TE gap above band 1 of a centred rectangular photonic crystal of round holes, with plane group c2mm

Light in the plane of an infinite crystal obeys −∇·(∇H/ε) = (2πν)² H, for the field perpendicular to the plane, where ν is 1 over the vacuum wavelength. The cell is spanned by perpendicular vectors of lengths 1 and 1.5, with the extra translation (1/2, 1/2). With centres in fractional coordinates, ε = 2 in a disc of radius 0.4 centred at (0, 0); and ε = 9 elsewhere. Bound max ν₁(k) and min ν₂(k) over the Brillouin zone.

Bounds, including that on |k|, are rounded outwards (lower ones down, upper ones up). So are the percentages that bound gap/midgap, which come from the printed bounds on ν.

Wave vectors are listed in the reciprocal basis, so exp(2πi G·r) is periodic for integers G = (h, j) with h + j even, and |G|² = h² + (4/9)j². The discs fill f = 2×π×0.4²/1.5 ≈ 0.6702 of the cell. So 1/ε has mean 0.3717 and Fourier coefficients (7/18) × f F S, where F = 2J₁(x)/x at x = 2π|G| × radius, and S is the mean of exp(−2πi G·r) over the centres. These are the first few, with each entry calculated from unrounded values:

G | G² | x | F | S | coefficient
(1, 1) | 13/9 | 3.02 | 0.219 | 1 | 0.0572
(0, 2) | 16/9 | 3.35 | 0.119 | 1 | 0.0310
(2, 0) | 4 | 5.03 | −0.131 | 1 | −0.0343
(1, 3) | 5 | 5.62 | −0.118 | 1 | −0.0308
(2, 2) | 52/9 | 6.04 | −0.089 | 1 | −0.0232
(0, 4) | 64/9 | 6.70 | −0.028 | 1 | −0.0074
(3, 1) | 85/9 | 7.72 | 0.048 | 1 | 0.0126

Write [g] for a function's matrix in the kept plane waves. Ritz's method, with [1/ε], gives upper bounds. By Cauchy–Schwarz, multiplication by a positive g is at least the operator that is [1/g]⁻¹ on those waves and 0 on the rest. Apply that to g = 1/ε − 1/c, with a constant c > 9. The omitted waves then decouple and see ε = c. So replacing [1/ε] by 1/c + [1/g]⁻¹ gives lower bounds, so long as each omitted wave has |k + G|² ≥ cν².

For example, at k = (1/2, 1/2) keep the two waves with |k + G|² = 13/36, the next having 1.25. The better standing wave puts 0.6702 − 0.1470 of its squared gradient in the discs, so ν₁² ≤ (13/36)×(0.5232/2 + 0.4768/9), or ν₁ ≤ 0.338. For ν = 0.242, c ≈ 21.34, and the replacement's smaller eigenvalue is 1/c + 1/(0.5232×2.2068 + 0.4768×15.564) ≈ 0.1635, at least ν²/|k|² ≈ 0.1622. So ν₁ ≥ 0.242 there.

Symmetry and time reversal leave 1/4 of the zone, a quadrilateral with corners Γ = (0, 0), (0, 1), (13/18, 0) and (5/18, 1). There |k| ≤ 0.7223, so c = (least omitted |G| − 0.7223)²/0.64², rounded down, serves up to ν = 0.64. The usual inverse rule, [ε]⁻¹, is the limit c → ∞, which has no such guarantee. Where a coarse search puts the edges:

waves | next G² | c | ν₁ at (13/18, 0) | ν₂ at (1/2, 1/2) | ν₂ by the inverse rule | time
19 | 85/9 | 13.4 | [0.302, 0.374] | [0.357, 0.390] | 0.3708 | 10 ms
63 | 256/9 | 51.9 | [0.319, 0.345] | [0.373, 0.385] | 0.3747 | 9 ms
201 | 85 | 176 | [0.3211, 0.3307] | [0.3761, 0.3822] | 0.3763 | 81 ms
597 | 256 | 569 | [0.3215, 0.3272] | [0.3773, 0.3808] | 0.3774 | 0.7 s

With 597 waves, the symmetry points and corners have:

k | vacuum ν² | ν₁ | ν₂
Γ | 0, 13/9 (×4) | [0.000, 0.001] | [0.606, 0.614]
(1/2, 1/2) | 13/36 (×2) | [0.270, 0.276] | [0.377, 0.381]
(0, 1) | 4/9 (×2) | [0.312, 0.319] | [0.408, 0.412]
(13/18, 0) | 0.52 (×3) | [0.321, 0.328] | [0.421, 0.427]

The quadratic form is convex in k. So on a triangle, the top Ritz value in the centre's lowest state is greatest at a corner, and bounds ν₁ from above. Five triangles give ν₁ ≤ 0.3878:

corners | its ν there
Γ, (0, 1), (5/18, 1) | 0.1632, 0.3583, 0.3878
Γ, (13/36, 0), (1/2, 1/2) | 0.1046, 0.1936, 0.3289
Γ, (1/2, 1/2), (5/36, 1/2) | 0.1031, 0.3289, 0.1965
(5/36, 1/2), (1/2, 1/2), (5/18, 1) | 0.2316, 0.3040, 0.3690
(13/36, 0), (13/18, 0), (1/2, 1/2) | 0.2273, 0.3674, 0.3062

For ν₂, take the lower-bound form, replace it by its tangent in k at the centre, and add a large penalty, of rank one, on its own lowest state there. The least eigenvalue is then at most ν₂², and concave in k, so it's least at a corner. Five triangles give ν₂ ≥ 0.3217:

corners | its ν there
Γ, (0, 1), (5/18, 1) | 0.5356, 0.3518, 0.3398
Γ, (1/4, 1/4), (5/36, 1/2) | 0.5933, 0.4820, 0.4907
Γ, (13/18, 0), (1/2, 1/2) | 0.5298, 0.3224, 0.3217
(5/36, 1/2), (1/2, 1/2), (5/18, 1) | 0.4730, 0.3404, 0.3778
(1/4, 1/4), (1/2, 1/2), (5/36, 1/2) | 0.4817, 0.3275, 0.4896

Now bisect the worst cell repeatedly, each half keeping its parent's bound if that is better.

triangles | max ν₁ ≤ | min ν₂ ≥ | gap/midgap ≥ | time
2 + 2 | 0.4024 | 0.2614 | not proved | 0.6 s
5 + 5 | 0.3878 | 0.3217 | not proved | 1.8 s
20 + 20 | 0.3445 | 0.3582 | 3.8% | 7.5 s
80 + 80 | 0.3281 | 0.3769 | 13.8% | 30 s
80 + 240 | 0.3281 | 0.3773 | 13.9% | 77 s

So 0.3281 < ν < 0.3773 has no TE mode. Conversely ν₁ ≥ 0.3215 at (13/18, 0) and ν₂ ≤ 0.3808 at (1/2, 1/2), which encloses both edges and limits the ratio to 16.9%. Before rounding, the cutoff's uncertainty in those two levels makes up 91% of the enclosures' combined width. Those two Ritz states hold 72% and 15% of their electric energy where ε = 9.

TM modes fill this gap: band 2 runs from below 0.309 at (0, 1) to above 0.464 at Γ.

With 299 waves and other sizes:

radius | max ν₁ | min ν₂
0.34 | [0.277, 0.282] | [0.329, 0.336]
0.38 | [0.302, 0.310] | [0.361, 0.368]
0.42 | [0.346, 0.361] | [0.387, 0.395]